The best order of 7 unequal ions in a linear harmonic trap

7 classical particles move on the x axis: 1 of kind A (charge q = 2, trap energy 1.5x²), 4 of kind B (charge q = 3, trap energy 1.5x²) and 2 of kind C (charge q = 4, trap energy 0.5x²). A pair at distance r adds qq′/r. Find the order in the ground state, and enclose its energy E₀.

Bounds, including the cost of other orders, are rounded outwards (lower ones down, upper ones up), and the closest rival's energy down and its slack up. Percentages come from the printed bounds.

Clusters first. Write each trap energy as kx²/2. The k total 17, so Lagrange's identity bounds the trap energy below by Σ_pairs kk′r²/34, and each pair can be minimized alone.
pair | number | energy | best r | minimum
AB | 4 | (9/34)r² + 6/r | 2.246 | 4.0067
AC | 2 | (3/34)r² + 8/r | 3.566 | 3.3654
BB | 6 | (9/34)r² + 9/r | 2.571 | 5.2503
BC | 8 | (3/34)r² + 12/r | 4.082 | 4.4100
CC | 1 | (1/34)r² + 16/r | 6.479 | 3.7041
So E₀ ≥ 93.24. The sum of a triple's three such pair energies has the minimum (certified as below) BAB 14.291 (×6), BAC 12.124 (×8), CAC 10.457 (×1), BBB 17.574 (×4), BBC 14.815 (×12), CBC 12.668 (×4). Each pair lies in 5 triples, and dividing the total by 5 gives E₀ ≥ 98.38. The 35 clusters of 4, divided by 10, give 103.30. The 21 clusters of 5, divided by 10, give 106.97.

In a fixed order each pair energy is convex in x′ − x, so it lies above its tangent at trial positions, a constant force qq′/r². The particles then decouple. With G the net force on one from the others, minimizing kx²/2 − Gx gives E ≥ E_trial − Σ (kx − G)²/(2k) for that whole order. Take CBBABBC at −4.5, −2.2, −0.98, 0, 0.98, 2.2, 4.5. For each later particle, a row gives the distance, the pair energy and the force on that particle.
C₁ | 2.3, 5.217391, 2.268 | 3.52, 3.409091, 0.968 | 4.5, 1.777778, 0.395 | 5.48, 2.189781, 0.4 | 6.7, 1.791045, 0.267 | 9, 1.777778, 0.198
B₂ | 1.22, 7.377049, 6.047 | 2.2, 2.727273, 1.24 | 3.18, 2.830189, 0.89 | 4.4, 2.045455, 0.465 | 6.7, 1.791045, 0.267
B₃ | 0.98, 6.122449, 6.247 | 1.96, 4.591837, 2.343 | 3.18, 2.830189, 0.89 | 5.48, 2.189781, 0.4
A₄ | 0.98, 6.122449, 6.247 | 2.2, 2.727273, 1.24 | 4.5, 1.777778, 0.395
B₅ | 1.22, 7.377049, 6.047 | 3.52, 3.409091, 0.968
B₆ | 2.3, 5.217391, 2.268
particle | G | kx | slack
C₁ | −4.496 | −4.5 | 8.0×10⁻⁶
B₂ | −6.641 | −6.6 | 0.00028
B₃ | −2.865 | −2.94 | 0.00094
A₄ | 0 | 0 | 0
B₅ | 2.865 | 2.94 | 0.00094
B₆ | 6.641 | 6.6 | 0.00028
C₇ | 4.496 | 4.5 | 8.0×10⁻⁶
The rows' pair energies sum to 16.162864 + 16.771011 + 15.734256 + 10.6275 + 10.78614 + 5.217391, and the trap adds 37.651200. The minimum for CBBABBC is therefore in [112.9479, 112.9504].

trial for CBBABBC | lower | upper | gap/E₀
equal spacing 1.5 from −4.5, matched to the equilibrium | 76 | 124 | 42%
equilibrium rounded to 0.1 | 112.78 | 112.97 | 0.17%
equilibrium rounded to 0.01 | 112.9479 | 112.9504 | 0.0022%
equilibrium rounded to 0.001 | 112.9501497 | 112.9501577 | 7.1×10⁻⁶%
Measured from the final upper bound, the cluster bounds leave 17%, 13%, 8.5% and 5.3%.

The closest rival, CBABBBC, taken at −4.45, −2.15, −1.05, −0.09, 1.02, 2.24, 4.53, has the unbalanced forces −0.009, 0.007, 0.079, 0.008, −0.079, −0.014, 0.019, so it can't go below its energy less its slack, 113.459 − 0.003 = 113.456. Certifying all 54 orders (up to reflection) at their equilibria, in interval arithmetic, took 0.05 s. The table has the lowest 14 and the highest two.
rank | order | spacings | E, at least
1 | CBBABBC | 2.30, 1.22, 0.98, 0.98, 1.22, 2.30 | 112.9501563
2 | CBABBBC | 2.30, 1.10, 0.96, 1.11, 1.22, 2.30 | 113.459
3 | CABBBBC | 2.19, 1.02, 1.10, 1.11, 1.22, 2.29 | 115.15
4 | BBBABCC | 1.28, 1.12, 0.95, 1.03, 1.73, 2.14 | 120.07
5 | BBABBCC | 1.28, 1.00, 0.95, 1.16, 1.73, 2.13 | 120.12
6 | BBBBACC | 1.27, 1.12, 1.09, 0.99, 1.60, 2.15 | 121.05
7 | BABBBCC | 1.17, 0.95, 1.08, 1.15, 1.73, 2.13 | 121.20
8 | ABBBBCC | 1.03, 1.10, 1.08, 1.15, 1.73, 2.13 | 123.64
9 | BCBABBC | 1.25, 1.37, 0.96, 0.97, 1.21, 2.29 | 125.13
10 | BCABBBC | 1.26, 1.24, 0.95, 1.09, 1.21, 2.29 | 125.47
11 | BCBBABC | 1.24, 1.37, 1.09, 0.94, 1.09, 2.30 | 125.76
12 | BCBBBAC | 1.24, 1.37, 1.09, 1.08, 1.01, 2.19 | 127.54
13 | BBBACBC | 1.26, 1.11, 0.94, 1.14, 1.23, 2.24 | 127.91
14 | BBABCBC | 1.27, 0.99, 0.93, 1.27, 1.22, 2.23 | 128.12
53 | ABCCBBB | 0.94, 1.07, 1.26, 1.12, 1.06, 1.22 | 153.28
54 | ABBCCBB | 0.98, 1.04, 1.11, 1.26, 1.09, 1.18 | 153.59
The first equilibrium's energy is at most 112.9501564. So 112.9501563 ≤ E₀ ≤ 112.9501564, and the ground state is CBBABBC. Any inequivalent order costs at least 0.50 more, about 0.44% of E₀.